The transverse-field Ising model on a singly bridged pair of triangles, at Γ = 2

With Pauli matrices on 6 sites, H = C − Γ Σ Xᵢ and C = Σ J ZᵢZⱼ over 7 bonds:
J = −1 on 1–2, 1–3, 2–3, 3–4, 4–5, 4–6, 5–6
Bound the lowest energy E₀.

Bounds are rounded outwards (lower ones down, upper ones up), and the values g(b) are rounded down before they are summed. Errors come from the printed bounds.

C is least, −7, in 2 configurations, such as all up. So −7 − 6×2 = −19 ≤ E₀ ≤ −12, the energy with every X = 1. Give each site half of its bonds' energy, of size at most ½Σ|J|. Xᵢ anticommutes with that, so E₀ ≥ −4×√(2² + 1²) − 2×√(2² + 1.5²) ≥ −13.945.

No off-diagonal element is positive, so E₀ ≥ min Hψ/ψ over configurations, for any ψ > 0 (Barta). Take ψ = r^(C/2) with r = 0.774. If flipping site i raises C by 2bᵢ, then Hψ/ψ = Σ g(bᵢ) with g(b) = −b/2 − 2×0.774ᵇ, which is at least −2.428 at b = 3, −2.199 at 2, −2.048 at 1, −2 at 0, −2.084 at −1, −2.339 at −2, −2.814 at −3. The worst configuration at each value of C:
C | configurations | down spins of the worst | Hψ/ψ
−7 | 2 | {} | 2g(3) + 4g(2) ≥ −13.652
−5 | 2 | {1,2,3} | 4g(2) + 2g(1) ≥ −12.892
−3 | 12 | {1} | g(3) + 2g(2) + g(1) + g(0) + g(−2) ≥ −13.213
−1 | 12 | {3} | 2g(2) + g(1) + 2g(0) + g(−3) ≥ −13.26
1 | 18 | {1,5} | 2g(1) + 2g(0) + 2g(−2) ≥ −12.774
3 | 18 | {1,2,4} | 4g(0) + 2g(−3) ≥ −13.628
So Barta's bound is E₀ ≥ −13.652.

The eigenvector certifies −13.07828 ≤ E₀ ≤ −13.07827. It has mean X ≈ 0.89, and weight ≈ 0.18 on the 2 minima of C. Optimized Barta and Rayleigh bounds, with sizes counted after symmetry, and errors from that upper end relative to the 1.07827 that it gains below −12:
  log ψ ∝ C (1 parameter): −13.640 (52%) and −13.063 (1.4%)
  a weight per bond (3 parameters): −13.366 (27%) and −13.063 (1.4%)
  + ZᵢZⱼ at distance 2 (4 parameters): −13.207 (12%) and −13.0765 (0.16%)
  + all ZᵢZⱼ (5 parameters): −13.160 (7.6%) and −13.07789 (0.035%)
  + any function of each bᵢ (6 parameters): −13.101 (2.1%) and −13.07819 (<0.01%)
Minimizing ⟨H⟩ subject only to ⟨O†O⟩ ≥ 0 needs no enumeration. It gives −13.140 (5.7%; 17 moments) with O spanned by 1 and single Paulis, −13.140 (5.7%; 28 moments) with bond ZZ too and −13.07831 (<0.01%; 100 moments) with all bond strings.

The two simple lower bounds at other fields, each retuned:
Γ | anticommutation ≥ | r | Barta ≥ | E₀ ≤
0.25 | −7.17 | 0.38 | −7.18 | −7.08
1 | −9.27 | 0.628 | −9.08 | −8.47
3 | −19.36 | 0.8414 | −19.08 | −18.67
10 | −60.43 | 0.9504 | −60.30 | −60.18